CH₃ torsion in thioacetyl fluoride: the A–E splitting

The CH₃ group of thioacetyl fluoride (SMILES CC(F)=S) turns about its C–C bond. In cm⁻¹, on 2π-periodic functions,

H = −5.46 d²/dφ² + V, V = 521(1 − cos 3φ)/2 − 7(1 − cos 6φ)/2.

V was fitted to MP2/def2-TZVPP energies along a relaxed scan, and F = 5.46 comes from the reduced moment of inertia; the rounded numbers define H.

H mixes the waves exp(imφ) only within a class of m modulo 3. Let E_A and E_E be the lowest levels for m ≡ 0 and m ≡ 1, and bound δ = E_E − E_A. All claims are about this model, not about experiment.

Bounds, including derived ones, are rounded outwards (lower ones down, upper ones up). Widths, ratios and the difference of two Ritz values come from the printed numbers.

With c = cos 3φ, V = 253.5 − 260.5c + 7c² ≥ 0. The positive function exp(bc) has local energy Hψ/ψ = V + 49.14(bc − b²(1 − c²)). At b = 1.46 that is 148.7532 − 188.7556c + 111.7468c², least at c = 0.845, so by Barta's inequality both levels are at least 69.04.

In plane waves the diagonal is 5.46m² + 257, and m is coupled to m ± 3 by −130.25 and to m ± 6 by 1.75. For E_E keep the 5 waves m = −5, −2, 1, 4, 7, whose diagonal entries are 393.5, 278.84, 262.46, 344.36, 524.54. The lowest eigenvector of this block is about (0.237, 0.584, 0.671, 0.376, 0.107), and gives E_E ≤ 77.28.

Since V ≥ 0 and E_E ≤ 77.3, on the omitted waves H − E_E is at least the diagonal matrix 5.46m² − 77.3, which is 272.14 at m = −8, 468.7 at m = 10, 583.36 at m = −11 and 845.44 at m = 13, and larger beyond. Eliminating them (a Schur complement) therefore takes at most Σₘ H_am H_mb/(5.46m² − 77.3) from the block, as a matrix in a and b. The corners lose 130.25²/272.14 + 1.75²/583.36 = 62.345 at m = −5 and 130.25²/468.7 + 1.75²/845.44 = 36.200 at m = 7; the off-diagonal entries beside them lose −0.838 and −0.486, and the diagonal loses 0.0113 at m = −2 and 0.00653 at m = 4. With 72.83 subtracted from its diagonal, the lowered block has the positive pivots 258.3, 141.2, 71.05, 38.58, 0.073. So E_E ≥ 72.83.

Keeping more waves of least |m| in each class gives:

waves | E_A | E_E | δ | width/final δ | time
1 | ≤ 257.0 | ≤ 262.5 | no bound | – | 2 ms
3 | [7, 97] | [−218, 100] | [−315, 93] | 140000 | 7 ms
5 | [73.97, 76.57] | [72.83, 77.28] | [−3.8, 3.4] | 2400 | 20 ms
7 | [75.074, 75.128] | [75.05, 75.17] | [−0.08, 0.10] | 60 | 30 ms
9 | [75.08844, 75.08894] | [75.0912, 75.0927] | [0.0022, 0.0043] | 0.70 | 50 ms
11 | [75.0885330, 75.0885352] | [75.0915474, 75.0915546] | [0.0030122, 0.0030216] | 0.0031 | 70 ms
13 | [75.088533360, 75.088533365] | [75.091548486, 75.091548504] | [0.003015121, 0.003015144] | 7.6×10⁻⁶ | 90 ms

With 1 wave the omitted floor, 49.14 at |m| = 3, is not above the rounded upper bound 257, so E_A has no Schur bound. Barta's bound misses E_A by 6.0, or 2000 times δ, and the Schur bound overtakes it with 5 waves. The two levels' brackets separate with 9 waves. The difference of two Ritz values is no bound: with 7 waves it is 0.042. For thioacetyl fluoride the splitting is 90.391 to 90.392 MHz, 0.000552 of the free rotor's value 5.46 cm⁻¹.

Changing one thing at a time:

change | waves | E_A | δ | lower end/0.003015121
CD₃ (F = 2.85) | 17 | [54.828, 54.829] | [1.834×10⁻⁵, 1.835×10⁻⁵] | 0.00608
CT₃ (F = 1.98) | 19 | [45.901, 45.902] | [4.757×10⁻⁷, 4.758×10⁻⁷] | 0.000158
cos 6φ term dropped | 13 | [76.795, 76.796] | [0.00283391, 0.00283399] | 0.940
coefficient 521 lowered to 440 | 13 | [68.477, 68.478] | [0.007586, 0.007587] | 2.52
coefficient 521 raised to 600 | 13 | [81.042, 81.043] | [0.001298, 0.001299] | 0.430

Without the term in cos 6φ H is Mathieu's operator with q = 521/49.14 ≈ 10.6024. The deep-well formula 294.84·√(2/π)·q^(3/4)·exp(−4√q) gives 0.003049, which is 1.08 times the certified 0.00283391.

Gaps and ratios use the printed bounds unless stated. Intermediate decimals and uncertified values are each rounded from full precision. The final splitting is the row with 13 waves.